Which of these steps are valid? Checking proposed lower bounds for the ¹P° energy of Ni²⁰⁺

In Ni²⁰⁺, N = 8 electrons move around a fixed nucleus of charge Z = 28. In atomic units their nonrelativistic Hamiltonian is H = Σ h_i + Σ 1/r_ij, with h = −½∇² − Z/r and the second sum over the 28 pairs. We bound E, the lowest energy with total spin S = 0, orbital angular momentum L = 1 and odd parity, in the continuum and not just in a basis set. H conserves those and the z components of S and L, so we fix them all. States and levels of H always mean those of this sector. Working is shown rounded, but the final bounds have been verified in interval arithmetic from the exact integrals. Bounds on E are rounded outwards, and other bounds may be too. Some working uses unrounded values, so its last digits may not match, and a number printed as zero may only be small.

Shells and pairs
The levels of h are −Z²/2n², which is −392 for the K shell (1s) and −98 for the L shell (2s and 2p). Call everything orthogonal to them external, or X. There h ≥ −Z²/18 = −43.6. The lowest occupation of the shells is K²L⁶, with a one-electron energy of −(7/4)Z² = −1372. Its only ¹P° term comes from the configuration 1s² 2s 2p⁵. Call it Φ. Here are the hydrogenic pair states, with the mean number of pairs that Φ has in each.
pair | number | ⟨r₁₂⟩ | ⟨1/r₁₂⟩
1s² ¹S | 1 | 0.07812 | 17.50
1s2s ¹S | 1/2 | 0.2204 | 6.491
1s2s ³S | 3/2 | 0.2236 | 5.262
1s2p ¹P° | 5/2 | 0.1824 | 7.276
1s2p ³P° | 15/2 | 0.1922 | 6.320
2s² ¹S | 0 | 0.3023 | 4.211
2s2p ¹P° | 2 | 0.2402 | 5.359
2s2p ³P° | 3 | 0.3181 | 3.719
2p² ¹S | 2/3 | 0.2440 | 6.070
2p² ³P | 6 | 0.2578 | 4.594
2p² ¹D | 10/3 | 0.2523 | 5.184
The pairs 2s² ¹S and 2p² ¹S have the same symmetry. The element between them is 0.06742 for r₁₂.

The upper bound
Summed over the pairs, the repulsion is 17.50 + (1/2)·6.491 + (3/2)·5.262 + (5/2)·7.276 + (15/2)·6.320 + 2·5.359 + 3·3.719 + (2/3)·6.070 + 6·4.594 + (10/3)·5.184 = 165.0, so the hydrogenic state has the energy −1207.0. With Z − q in place of Z in its orbitals, it has −(7/4)(Z² − q²) + 5.893(Z − q). That is least at q = 1.68, and gives E ≤ −1211.9. Hydrogenic orbitals with the separate charges 27.6 for 1s, 26 for 2s and 24.6 for 2p, made orthogonal in order of n, give E ≤ −1215.0.

A valid lower bound to start from
Bazley's inequality says that 1/r₁₂ ≥ Π(Π r₁₂ Π)⁻¹Π for any projector Π on pair states. For each pair we may choose Π according to where the other electrons are, since that commutes with everything that acts on the pair. Take Π to project on the KK, KL or LL pair states, whichever makes the number of K electrons 2. The resulting Hamiltonian conserves the occupation of the shells. With two K electrons, each pair within the K and L shells keeps a repulsion of 1/⟨r₁₂⟩. The exception is 2s² ¹S with 2p² ¹S, whose 2 × 2 matrix has to be inverted. That gives them 3.525 and 4.367, with −0.9739 between them. All other pairs keep nothing.

Φ keeps a repulsion of 12.80 + (1/2)·4.538 + (3/2)·4.472 + (5/2)·5.481 + (15/2)·5.203 + 2·4.163 + 3·3.144 + (2/3)·4.367 + 6·3.879 + (10/3)·3.964 = 131.7, which gives an energy of −1240.3. Each other occupation that occurs in the sector has a floor under its energy.
occupation | one-electron energy ≥ | lowest term | repulsion kept | floor
K²L⁵X | −1317.6 | 1s² 2s² 2p³ ²D° | 98.1 | −1219.5
K²L⁴X² | −1263.1 | 1s² 2s² 2p² with 1s² 2p⁴ ³P | 72.8 | −1190.3
Of the remaining occupations that symmetry doesn't rule out, K²L³X³ has the lowest floor, −1157.2.
So −1240.4 ≤ E ≤ −1215.0. Here, as exercises, are some proposals for other steps that a proof might take. We set them knowing the answers, and any of them may be wrong on purpose. An operator inequality has to hold in every state, so one test function can refute it, but only an argument can confirm it.

Proposal 1
Raise the floor under external p electrons. Count the p orbitals χ with radial part r² exp(−13r) along with the K and L shells. Then every p orbital orthogonal to all of these has ⟨h⟩ ≥ −24.5.
Check: Made orthogonal to 2p, χ has the weight 0.727 in 3p, at −43.6, and 0.095 in 4p, at −24.5. The combination of those two that is orthogonal to χ has ⟨h⟩ = −(0.095·43.6 + 0.727·24.5)/0.822 = −26.7. So the step is false. In the other direction, an orbital orthogonal to χ has a weight of at most 1 − 0.727 in 3p, and the rest is at −24.5 or above. So ⟨h⟩ ≥ −29.7 is valid.

Proposal 2
Let the pair state ψ = 1s2p ¹P° keep more, at the price of an attraction in every other pair state: 1/r₁₂ ≥ 6.77|ψ⟩⟨ψ| − κ(1 − |ψ⟩⟨ψ|), with κ = 60.
Check: This gives up 7.276 − 6.77 = 0.506 in ψ. Test it on f = [1 + c(r₁₂ − ⟨r₁₂⟩)]ψ, which keeps the electrons further apart and has ⟨ψ|f⟩ = 1. With u = ⟨r₁₂⟩⟨1/r₁₂⟩ − 1 = 0.327, its repulsion is ⟨1/r₁₂⟩ − 2cu + c²u⟨r₁₂⟩, and its weight outside ψ is c² times the variance of r₁₂, which is 0.00739. At the worst c, 0.651, we find that ψ must give up at least 0.327²/(0.327·0.182 + 60·0.00739) = 0.213. The step passes that test, but a test is no proof. For a sufficient condition, the Schur complement shows that it is enough to give up 1/(1/Δ + κ/σ²), where Δ = ⟨1/r₁₂⟩ − 1/⟨r₁₂⟩ = 1.80 and σ² = 34.7 is the variance of 1/r₁₂. That comes to 0.437, so the step is valid.

Proposal 3
Replace the repulsion by a simpler function, with 1/r₁₂ ≥ 5.5 − 31r₁₂².
Check: The function 1/r + 31r² is least where r³ = 1/(2·31), or r = 0.253, and there it is 3/2r = 5.94. That has to be at least 5.5, so the step is valid. Summed over the pairs of Φ, the right side has the mean 28·5.5 − 31·1.80 = 98.3, against the 132 that Bazley's inequality keeps.

Proposal 4
Suppose that an outer electron feels the screening potential 7/(r + 0.054). Make its levels exactly solvable, with 7/(r + 0.054) ≥ 5.6/r − 0.18/r².
Check: Multiplied by r²(r + 0.054), this says that 1.40r² − 0.122r + 0.00972 ≥ 0. That needs 0.122 to be at most 2√(1.40·0.00972) = 0.233. So the step is valid. The last term lowers (l + ½)² by 0.36, to 1.89 for l = 1. So the 2p level is at least −(28 − 5.6)²/2(0.5 + √1.89)², or −71.4. But for l = 0, the lowered (l + ½)² goes below zero, so s electrons would fall to the centre, and the step is of no use for them.

Proposal 5
Keep part of the repulsion in all the other pair states too. With ψ = 2p² ¹S, V = 1/r₁₂ and Q = 1 − |ψ⟩⟨ψ|, use V ≥ 3.8|ψ⟩⟨ψ| + 0.2QVQ.
Check: Bazley's loss Δ = 6.070 − 1/0.2440 = 1.97 is a Schur complement: it is what the coupling QVψ costs when all of QVQ is there to resist it. With only 0.8 of QVQ left, the cost is Δ/0.8 = 2.46, and it is reached by f = [1 + c(r₁₂ − ⟨r₁₂⟩)]ψ with c = 1/(0.8⟨r₁₂⟩) = 5.12. So ψ can keep up to 3.605, and the step is false.

Proposal 6
Turn a pair term into a one-electron term. If there are n 2p electrons, the number of pairs among them is at least 3.5n − 8.
Check: There are n(n − 1)/2 pairs. In Φ that is 10, against 9.5. Completing the square for any real n would need the constant 4²/2 = 8. But n is a whole number, and 3.5n − n(n − 1)/2 is then at most 8, which it reaches at n = 4. So the step is valid.

Proposal 7
Use Temple's inequality, E ≥ μ − σ²/(β − μ), where μ and σ² are the mean and variance of H in Φ. For the second level β, take μ plus the one-electron energy needed to reach K²L⁵X.
Check: Here μ = −1207.0 and σ² = 1134. With β = −1152.6, the formula gives −1227.9. The inequality needs β to be above μ, and no higher than the true second level. This β assumes that an excited state has as much repulsion as Φ. But the matrix of H on Φ and the hydrogenic 1s² 2s 2p⁴ 3p states of the same term has a second eigenvalue of −1171.5, and the true second level can only be lower. So the step is false. What we have proved is that H is at least −1219.5 on the sector's states orthogonal to Φ, so by the min-max principle its second level is at least that. That floor isn't clearly above μ, so Temple's inequality is of no use.

Proposal 8
Sharpen Bazley's inequality for the KL and LL pairs of Φ, by letting a pair that leaves its shells attract with strength κ = 1.5. Those pairs now lose Δ = 28.6 of their repulsion, and the parts of ψ/r₁₂ that leave their shells have a total squared norm of σ² = 365. The Schur complement cuts the loss to 1/(1/Δ + κ/σ²) = 25.6. Since −1219.5 − κ is still high enough, E ≥ −1237.4.
Check: The inequality for each pair is right. But a state pays κ once for every pair whose removal leaves the same shells as removing one of those pairs from K²L⁶. The lowest floor after paying is that of K²L⁵X, which has seven such pairs, and falls to −1219.5 − 7·1.5 = −1230.0. That is still above the claim, so the result is valid, though its reason was incomplete.